Magnetization curves of an Ising model on the pyrochlore lattice, with J₁, J₂, J₃, J₄ and J₅

The infinite pyrochlore lattice has sites (0,0,0), (1,1,0), (1,0,1), (0,1,1), repeated with periods (2,2,0), (2,0,2) and (0,2,2), with metric R² = x² + y² + z². Each site has a spin σ = ±1, and H = Σ J σᵢσⱼ, counting each pair once, with couplings labelled by symmetry class.

class | R² | example | pairs per site
1 | 2 | (0,0,0) to (1,1,0) | 3
2 | 6 | (0,0,0) to (2,−1,1) | 6
3 | 8 | (0,0,0) to (−2,2,0), no site at its midpoint | 3
4 | 10 | (0,0,0) to (−3,1,0) | 6
5 | 14 | (0,0,0) to (3,2,1) | 12

Bound the least energy per site E₀ at each magnetization M from 0 to 1/2, for (J₁, J₂, J₃, J₄, J₅) = (12, 8, 5, 2, 3).

With spatial averages M = ⟨σ⟩ and C = ⟨σᵢσⱼ⟩, the energy per site is E = 3J₁C₁ + 6J₂C₂ + 3J₃C₃ + 6J₄C₄ + 12J₅C₅. An inequality that holds in every state of a small cluster can be averaged over all the cluster's symmetry images. That makes it a linear constraint on these moments in any configuration, periodic or not. Below, a, b, c, … are the values on a cluster's sites, in order, and brackets give the classes of their pairs. Coexisting domains of two structures attain the chord between their points (M, E). Kanamori's method proves a chord to be E₀ by writing E minus the chord as a sum of nonnegative terms.

For (12, 8, 5, 2, 3), E = 36C₁ + 48C₂ + 15C₃ + 12C₄ + 36C₅. A search of periodic cells suggests these structures, with moments (M, C₁, C₂, C₃, C₄, C₅):
I: σ = −1 only where z ≡ 0 mod 2 (4-site cell); (0, −1/3, −1/3, 1, −1/3, −1/3); E = −29
II: σ = −1 only at (0,0,0), (2,2,0), (0,1,1), (4,1,1), (2,3,1), (0,3,3), (1,0,5), (0,1,5), (1,2,7), (0,3,7), with periods (2,0,2), (0,4,0), (6,0,−6) (24-site cell); (1/6, −2/9, −2/9, 5/9, −1/9, −2/9); E = −59/3
III: σ = −1 only at (0,0,0), (1,1,0), (3,3,0), (1,5,0), (1,4,1), (1,3,2), with periods (2,0,2), (2,4,−2), (−2,4,2) (16-site cell); (1/4, −1/6, −1/6, 1/2, 0, −1/6); E = −25/2
IV: σ = −1 only where 5x + z ≡ 0, 2, 4, 6 mod 12 (24-site cell); (1/3, −1/9, −1/9, 5/9, 0, −1/9); E = −5
V: σ = −1 only where x + y − z ≡ 2 mod 4 (4-site cell); (1/2, 0, 0, 1, 0, 0); E = 15

On the tetrahedron a (−1,−1,0), b (0,0,0), c (1,0,1), d (0,1,1) [ab, bc, bd, cd in class 1; ac, ad in 2], ⟨(a+b+c+d−1)²⟩ = 5 − 8M + 8C₁ + 4C₂ ≥ 1, as the sum is odd, so L₁ = 1 − 2M + 2C₁ + C₂ ≥ 0.
On the tetrahedron a (0,0,0), b (2,3,1), c (3,1,2), d (1,2,3) [bc, bd, cd in 2; ab, ac, ad in 5], ⟨(a+b+c+d−1)²⟩ = 5 − 8M + 6C₂ + 6C₅ ≥ 1, so L₂ = 2 − 4M + 3C₂ + 3C₅ ≥ 0.
On the tetrahedron a (3,3,0), b (1,0,1), c (0,1,1), d (2,0,2) [bc, bd in 1; cd in 2; ab, ac, ad in 5], ⟨(a+b+c+d−1)²⟩ = 5 − 8M + 4C₁ + 2C₂ + 6C₅ ≥ 1, so L₃ = 2 − 4M + 2C₁ + C₂ + 3C₅ ≥ 0.
On a (1,1,0), b (2,2,0), c (1,0,1), d (3,2,1), e (2,0,2), f (3,1,2), g (0,3,3), add these lines, whose means follow the arrows:
  −(a + b + c + d + e + f) − 2g → −8M
  ab + ac + bd + ce + df + ef → 6C₁
  ad + ae + bc + bf + cf + de → 6C₂
  af + be + cd → 3C₃
  2(ag + bg + cg + dg + eg + fg) → 12C₅
Over 2⁷ states the least sum is −5, so L₄ = 5 − 8M + 6C₁ + 6C₂ + 3C₃ + 12C₅ ≥ 0.
On a (1,1,0), b (2,2,0), c (1,0,1), d (0,1,1), e (3,2,1), f (2,3,1), g (2,0,2), k (3,1,2), l (0,2,2), m (1,3,2), o (2,1,3), p (1,2,3), add:
  −(a + b + c + d + e + f + g + k + l + m + o + p) → −12M
  ab + ac + ad + be + bf + cd + cg + dl + ef + ek + fm + gk + go + ko + lm + lp + mp + op → 18C₁
  ae + af + ag + al + bc + bd + bk + bm + ck + cl + co + dg + dm + dp + eg + em + eo + fk + fl + fp + gp + kp + lo + mo → 24C₂
  ak + am + bg + bl + ce + cp + df + do + ep + fo + gl + km → 12C₃
  ao + ap + bo + bp + cf + cm + de + dk + el + fg + gm + kl → 12C₄
Over 2¹² states the least sum is −6, so L₅ = 1 − 2M + 3C₁ + 4C₂ + 2C₃ + 2C₄ ≥ 0.
Chord I–II is exact, as E − (56M − 29) = 2L₁ + 4L₂ + 4L₃ + L₄ + 6L₅ ≥ 0.
On the sites of L₄, add:
  −2(a + b + c + d + e + f + g) → −14M
  ab + ac + bd + ce + df + ef → 6C₁
  ad + ae + bc + bf + cf + de → 6C₂
  af + be + cd → 3C₃
  ag + bg + cg + dg + eg + fg → 6C₅
Over 2⁷ states the least sum is −5, so L₆ = 5 − 14M + 6C₁ + 6C₂ + 3C₃ + 6C₅ ≥ 0.
On the sites of L₅, add:
  −3(a + b + c + d + e + f + g + k + l + m + o + p) → −36M
  ab + ac + ad + be + bf + cd + cg + dl + ef + ek + fm + gk + go + ko + lm + lp + mp + op → 18C₁
  ae + af + ag + al + bc + bd + bk + bm + ck + cl + co + dg + dm + dp + eg + em + eo + fk + fl + fp + gp + kp + lo + mo → 24C₂
  ak + am + bg + bl + ce + cp + df + do + ep + fo + gl + km → 12C₃
  ao + ap + bo + bp + cf + cm + de + dk + el + fg + gm + kl → 12C₄
Over 2¹² states the least sum is −10, so L₇ = 5 − 18M + 9C₁ + 12C₂ + 6C₃ + 6C₄ ≥ 0.
Chord II–III is not proved: E − (86M − 171/5) = (4/5)L₁ + 4L₂ + (26/5)L₃ + (2/5)L₄ + (3/5)L₆ + 2L₇ ≥ 0 falls 1/5 short, at moments (1/5, −1/5, −1/5, 7/15, 0, −1/5) for which no structure was found.
Chord III–IV is exact, as E − (90M − 35) = 4L₂ + 6L₃ + L₆ + 2L₇ ≥ 0.
On the sites of L₄, add:
  −3(a + b + c + d + e + f) − 6g → −24M
  ab + ac + bd + ce + df + ef → 6C₁
  ad + ae + bc + bf + cf + de → 6C₂
  af + be + cd → 3C₃
  2(ag + bg + cg + dg + eg + fg) → 12C₅
Over 2⁷ states the least sum is −9, so L₈ = 3 − 8M + 2C₁ + 2C₂ + C₃ + 4C₅ ≥ 0.
On the sites of L₅, add:
  −5(a + b + c + d + e + f + g + k + l + m + o + p) → −60M
  ab + ac + ad + be + bf + cd + cg + dl + ef + ek + fm + gk + go + ko + lm + lp + mp + op → 18C₁
  ae + af + ag + al + bc + bd + bk + bm + ck + cl + co + dg + dm + dp + eg + em + eo + fk + fl + fp + gp + kp + lo + mo → 24C₂
  ak + am + bg + bl + ce + cp + df + do + ep + fo + gl + km → 12C₃
  ao + ap + bo + bp + cf + cm + de + dk + el + fg + gm + kl → 12C₄
Over 2¹² states the least sum is −18, so L₉ = 3 − 10M + 3C₁ + 4C₂ + 2C₃ + 2C₄ ≥ 0.
Chord IV–V is exact, as E − (120M − 45) = 2L₁ + 4L₂ + 4L₃ + 3L₈ + 6L₉ ≥ 0.

So in a field, with energy E − hM, M = 0 for 0 < h < 56 and M = 1/3 for 90 < h < 120. This leaves out the structures next to an unproved chord. A linear program at fixed M also bounds E₀, starting from the range that the one-site moment leaves each term alone (Fréchet's inequalities). The table gives its bound at the M of I, II, III, IV and V as larger clusters are admitted, and the worst gap there, relative to the 29 by which I beats a random arrangement with the same M, which has E = 0.

M | 0 | 1/6 | 1/4 | 1/3 | 1/2 | gap
each term alone (Fréchet) | −147 | −98 | −147/2 | −49 | 0 | 407%
plus L on ≤ 4 sites | −67 | −134/3 | −67/2 | −67/3 | 0 | 131%
plus L on ≤ 7 sites | −53 | −32 | −43/2 | −11 | 11 | 83%
plus L on ≤ 12 sites | −29 | −59/3 | −25/2 | −5 | 15 | 0

The searches whose results were kept took 1 s, with candidate clusters and inequalities already listed.